Temple's bound with a proved gap for a 16-site piece of the square lattice in the Hubbard model

The sites, with one orbital each, lie on a square grid:

 1   2       3   4
 5   6   7   8   9  10
    11  12  13  14
    15  16

The 21 nearest-neighbour bonds are 1–2, 3–4, 5–6–7–8–9–10, 11–12–13–14, 15–16, 1–5, 2–6, 3–8, 4–9, 6–11, 7–12, 8–13, 9–14, 11–15 and 12–16. The Hamiltonian is H = −t Σ hᵢⱼ + U Σ nᵢ↑nᵢ↓, where hᵢⱼ = Σσ (c†ᵢσ cⱼσ + h.c.) hops along a bond. Here t = 1 and U = 6, so energies are in units of t.

With four electrons and total spin 0, this finite lattice model has 5,440 multiplets, with energies E₀ ≤ E₁ ≤ …. We bound E₀ from both sides, using only products of the Hamiltonian with vectors.

Bounds are rounded outwards: lower ones (including Temple's ρ) down, and upper ones (the mean energies) up. Differences and percentages come from the printed numbers.

Temple's inequality says that a state with mean energy m and variance σ² gives E₀ ≥ m − σ²/(ρ − m), provided that m < ρ ≤ E₁. It follows from ⟨(H − E₀)(H − ρ)⟩ ≥ 0. A Ritz value for E₁ is an upper bound, so it can't serve as ρ. But the repulsion is positive, so no level Eⱼ falls as U grows, and at U = 0 all are known. The one-electron levels are ±2.9835, ±2.3840, ±1.8745, ±1.1601, ±1.0287, ±0.6501, ±0.2735 and 0 (twice). Listing their occupations from the lowest up, the free singlets begin:

level | occupations | energy
E₀ | 22 | −10.7350
E₁ | 211 | −10.2255
E₂ | 202 | −9.7160
E₃ | 121 | −9.6260
E₄ | 2101 | −9.5111
E₅ | 21001 | −9.3797

The free E₁ gives ρ = −10.226, but at U = 6 the best trial state has m = −9.805443, which is above it. So start from E₄ ≥ −9.512 and raise U in steps, with the start and the steps planned from the numerical low spectrum up to the final U. Eⱼ ≥ x means that at most j levels lie below x, so finding i of them in a window under x leaves at most j − i below the window, there and at all larger U. Residuals verify each value to 10⁻⁴ (0.07 s in all, without the planning).

U | known | eigenvalues found below that | conclusion
0.35 | E₄ ≥ −9.512 | −9.5215, −9.6127 | E₂ ≥ −9.613
2.7 | E₂ ≥ −9.613 | −9.6278 | E₁ ≥ −9.628

So ρ = −9.628 is valid at U = 6, whereas such a chain from E₂ or E₃ is estimated to end near −9.72 or −9.66. The trial states are Lanczos vectors grown from the free ground singlet, which has Σ⟨nᵢ↑nᵢ↓⟩ = 2×0.002 + 2×0.006 + 0.008 + 2×0.010 + 0.053 + 0.020 + 0.058 + 0.064 + 0.030 + 0.032 + 0.018 + 0.004 + 0.003 = 0.326, and so m ≈ −10.7350 + 6×0.326. The tridiagonal matrix begins with −8.78, 1.52, 5.42, 4.75, 2.03 on its diagonal and 3.09, 4.05, 8.70, 5.17 beside it. Lehmann's bound is Temple's for the vector of the same Krylov space that makes it highest. Widths are shares of the 1.03 that m gains in all.

Lanczos steps | m ≥ E₀ | σ² | ρ − m | Temple | width | Lehmann | width
0 | −8.778 | 9.53 | −0.850 | no bound | – | no bound | –
1 | −9.633454 | 1.169 | 0.005454 | −224.0 | 20812% | −222.8 | 20696%
2 | −9.717 | 0.456 | 0.089 | −14.9 | 503% | −13.6 | 377%
3 | −9.767 | 0.144 | 0.139 | −10.81 | 101% | −10.51 | 72%
4 | −9.783 | 0.0840 | 0.155 | −10.33 | 53% | −10.09 | 30%
6 | −9.7989 | 0.0230 | 0.1709 | −9.94 | 14% | −9.861 | 6.0%
8 | −9.8035 | 0.00647 | 0.1755 | −9.841 | 3.6% | −9.821 | 1.7%
10 | −9.8047 | 0.00229 | 0.1767 | −9.818 | 1.3% | −9.8101 | 0.52%
12 | −9.8052 | 0.000578 | 0.1772 | −9.8085 | 0.32% | −9.8068 | 0.16%
15 | −9.80537 | 0.000210 | 0.17737 | −9.8066 | 0.12% | −9.80573 | 0.035%
20 | −9.805443 | 0.0000115 | 0.177443 | −9.805508 | 0.0063% | −9.805471 | 0.0027%

Taking E₀ ≈ −9.805443, after six steps the upper bound is off by 0.0065 and Temple's by 0.13. The inequality allows the admixed states to sit at ρ, 0.177 above E₀, while their typical excitation energy σ²/(m − E₀) is 0.0230/0.0065 ≈ 3.5. The numerical E₁ ≈ −9.308 in place of ρ would narrow Temple's last bracket by a factor of 2.80. Temple's last bound is −9.805508, and Lehmann's best gives −9.805471 ≤ E₀ ≤ −9.805443. This singlet is nondegenerate, with the next at least 0.177443 higher.